Uncertainty principles compared for a three-term power-law potential in three dimensions

A particle in three dimensions has H = −∇² + V with V = 4r² − 2r − 4/r (ħ²/2m = 1). E₀ is its lowest energy with angular momentum ℓ = 3. Find which inequalities for the kinetic energy T bound E₀, and how well.

Bounds are rounded outwards (lower ones down, upper ones up). Gaps and percentages come from the rounded numbers as printed.

Writing ψ = r³Yf(r), with Y a spherical harmonic, makes f a radial function in 9 dimensions, with ∇²f = f″ + 8f′/r and weight r⁸.

The radial field r^q has divergence (q + 8)r^(q − 1), so Cauchy–Schwarz gives 4T⟨r^(2q)⟩ ≥ (q + 8)²⟨r^(q − 1)⟩². The power means ⟨r^k⟩^(1/k) grow with k.

Hardy, q = −1. T ≥ (49/4)⟨1/r²⟩, so H ≥ U = 4r² − 2r − 4/r + 49/(4r²), and
  r²(U − 333/40) = 4r⁴ − 2r³ − 333r²/40 − 4r + 49/4 = 4(r² − r/4 − 7/5)² + (21/8)(r − 136/105)² + 13/2100 ≥ 0
gives E₀ ≥ 333/40 = 8.325.

Coulomb, q = 0. With s = 1/⟨1/r⟩, T ≥ 16/s². But ⟨r⟩ ≥ s points the wrong way for −2r, so the minimum of 4s² − 2s − 4/s + 16/s², about 10.34, is not shown to be a bound.

Heisenberg, q = 1. With s = √⟨r²⟩, T ≥ 81/(4s²). But ⟨1/r⟩ ≥ 1/s points the wrong way for −4/r, so the minimum of 4s² − 2s − 4/s + 81/(4s²), about 12.33, is not shown to be a bound. Numerically it lies above E₀.

Sharing T. A share α holds off the attraction, as αT − 4⟨1/r⟩ ≥ −1/(4α) by q = 0, and the rest uses q = 1, with s = √⟨r²⟩ and T ≥ 81/(4s²). The best share is near 0.17. For α = 1/6 the rest is at least F = 4s² − 2s + 135/(8s²), and
  s²(F − 27/2) = 4s⁴ − 2s³ − 27s²/2 + 135/8 = (s − 3/2)²(4s² + 10s + 15/2) ≥ 0
gives E₀ ≥ −3/2 + 27/2 = 12.

Upper bound. The mean energy of any trial state is at least E₀. The state f = e^(−a²r²/2) has ⟨rⁿ⁺²⟩/⟨rⁿ⟩ = (n + 9)/(2a²) and ⟨r⟩ = 128/(35√π·a), and kinetic energy 9a²/2. So ⟨H⟩ = 9a²/2 + 18/a² − 256/(35√π·a) − 128a/(35√π), which has a minimum near a = 1.41, and a = 17/12 gives E₀ ≤ 289/32 + 2592/289 − 3072/(595√π) − 544/(105√π) < 12.1642.

So 12.0000 ≤ E₀ ≤ 12.1642, a gap of 1.8% of the kinetic energy (9.01). Numerically (uncertified) E₀ ≈ 12.15981. On the same scale the lower bounds 8.3250 and 12.0000 miss it by 43% and 1.8%, and the upper by 0.049%.